A static Holstein distortion of the spinless t–V model on the frustrated diamond chain at n = 2/3

Spinless fermions move on an infinite one-dimensional lattice with sites A, B, C, D, E and F in each cell. Each cell's bonds, with the far end's cell offset in brackets, are of two types:
  α (sides): A–B, A–C, B–D, C–D, D–E, D–F, E–A(1), F–A(1), with t = 1, V = 1.5
  β (short diagonals): B–C, E–F, with t = 0.5, V = 0.75
Coordination numbers are 4 for A and D, and 3 for B, C, E and F.

  H = Σ_bonds [−t T_ij + V n_i n_j],

with T_ij = c†_i c_j + h.c. and n_i = c†_i c_i. There are n = 2/3 fermions per site, or 4 per cell, and e is the ground-state energy per site. A static distortion adds u n_i to H on B and C, and subtracts it on E and F, at an elastic cost Ku² per site, with |u| ≤ 4. For which K does the minimum of Φ = e(u) + Ku² provably lie at u ≠ 0, and where?

Bounds on e, Φ and |u| are rounded outwards (lower ones down, upper ones up), and the limits on K down. Gaps come from the printed numbers.

Lower bounds come from Anderson's argument. In a symmetry-averaged state equivalent terms have equal means, so one cell of H − μ Σ n_i has the same mean as any cluster operator h with the same total coefficient for each type of term. That mean is at least the lowest level of h over all particle numbers. The equivalent sites are A ~ D and B ~ C ~ E ~ F. At u ≠ 0 only the symmetries that keep the distortion count, so some types split. The coefficients are optimized on the sites A0 B0 C0 D0 E0 F0, and then on A0 B0 C0 D0 E0 F0 A1 B1 C1 D1 E1 F1 A2, there with T_ij and n_i n_j allowed on further pairs, in 4 s a point. Sites are named by position, so B1 is site B of cell 1. Upper bounds are from matrix-product states of bond dimension up to 24. The gap between the two is given relative to the energy 1.0051 that the undistorted trial state gains over uncorrelated sites, filled at random. At u = 0 these have energy 1.0000.

At u = 0, with sites numbered from 1 as listed, the coefficients on six sites, at μ = 2.36, round to
  h = −1.05(T_12 + T_13)/2 − 4.22(T_24 + T_34)/2 − 2.73(T_45 + T_46)/2 − 0.98 T_23 − 0.02 T_56 + 2.78(n_1 n_2 + n_1 n_3)/2 + 4.7(n_2 n_4 + n_3 n_4)/2 + 4.52(n_4 n_5 + n_4 n_6)/2 − 0.08 n_2 n_3 + 1.58 n_5 n_6 − 2.66 n_1 − 2.06 n_4 − 5.18(n_2 + n_3)/2 − 4.26(n_5 + n_6)/2.
With 0, 1, 2, … fermions the lowest levels are about 0.00, −6.34, −8.66, −9.563, −9.607, −9.39, −0.66. The proved minimum gives e ≥ [−9.6066 + 2.36 × 4]/6 ≥ −0.0278.

At u = 2, the coefficients on six sites, at μ = 3.9, round to
  h = −1.19(T_12 + T_13)/2 − 2.81(T_24 + T_34)/2 − 4(T_45 + T_46)/2 − 0.5 T_23 − 0.5 T_56 − 0.24(n_1 n_2 + n_1 n_3)/2 + 6.24(n_2 n_4 + n_3 n_4)/2 + 6(n_4 n_5 + n_4 n_6)/2 + 0.75 n_2 n_3 + 0.75 n_5 n_6 − 3.8(n_2 + n_3)/2 − 11.8(n_5 + n_6)/2 − 0.08 n_1 − 7.72 n_4.
The levels are about 0.00, −10.28, −13.75, −16.136, −16.140, −16.144, −9.90. The proved minimum gives e ≥ [−16.1443 + 3.9 × 4]/6 ≥ −0.0908. A separate certificate, not shown, has less rounded coefficients, and its own minimum over all particle numbers gives −0.0899.

The table's other lower bounds, including all those on 13 sites, come from separate certificates that are not shown. Unless stated otherwise, what follows uses the better lower bound in each row.
u | lower bound, 6 sites | lower bound, 13 sites | upper bound | gap
0 | −0.0278 | −0.0053 | −0.0051 | 0.020%
0.25 | −0.0405 | −0.0057 | – | –
0.5 | −0.0456 | −0.0069 | −0.0067 | 0.020%
1 | −0.0577 | −0.0118 | −0.0116 | 0.020%
1.5 | −0.0723 | −0.0201 | −0.0199 | 0.020%
2 | −0.0899 | −0.0323 | −0.0320 | 0.030%
2.5 | −0.1116 | −0.0487 | −0.0483 | 0.040%
3 | −0.1743 | −0.1548 | −0.1546 | 0.020%
4 | −0.4374 | −0.4258 | – | –

The lattice distorts if some trial state has Φ below the lower bound at u = 0:
  u = 0.5: (−0.0053 + 0.0067)/0.5² proves it for K < 0.005
  u = 1: (−0.0053 + 0.0116)/1² proves it for K < 0.006
  u = 1.5: (−0.0053 + 0.0199)/1.5² proves it for K < 0.006
  u = 2: (−0.0053 + 0.0320)/2² proves it for K < 0.006
  u = 2.5: (−0.0053 + 0.0483)/2.5² proves it for K < 0.006
  u = 3: (−0.0053 + 0.1546)/3² proves it for K < 0.016
So u ≠ 0 for every K < 0.016. The bound from six sites would reach K < 0.014. If the trial energy at u = 0 were exact, the limit would be 0.016.

A symmetry reverses u, and e is concave in u since H is linear in it. So between grid points e lies above the chords of the lower bounds. At K = 0.013 the best trial state has Φ ≤ −0.1546 + 0.013 × 3² ≤ −0.0376.
range of u | slope of the chord | Φ is at least | verdict
0 to 0.25 | −0.0016 | −0.0054 | excluded
0.25 to 0.5 | −0.0048 | −0.0049 | excluded
0.5 to 1 | −0.0098 | −0.0037 | excluded
1 to 1.5 | −0.0166 | 0.0012 | excluded
1.5 to 2 | −0.0244 | 0.0091 | excluded
2 to 2.5 | −0.0328 | 0.0197 | excluded
2.5 to 3 | −0.2122 | −0.0378 | possible
3 to 4 | −0.271 | −0.2178 | possible
Solving for the crossings, and rounding outwards, leaves 2.99 ≤ |u| ≤ 4.

At K = 0.0091, u = 3 gives Φ ≤ −0.0727, which leaves 2.99 ≤ |u| ≤ 4. At K = 0.03, u = 0 gives Φ ≤ −0.0051, which leaves |u| ≤ 0.12. At K = 0.08, u = 0 gives Φ ≤ −0.0051, which leaves |u| ≤ 0.07.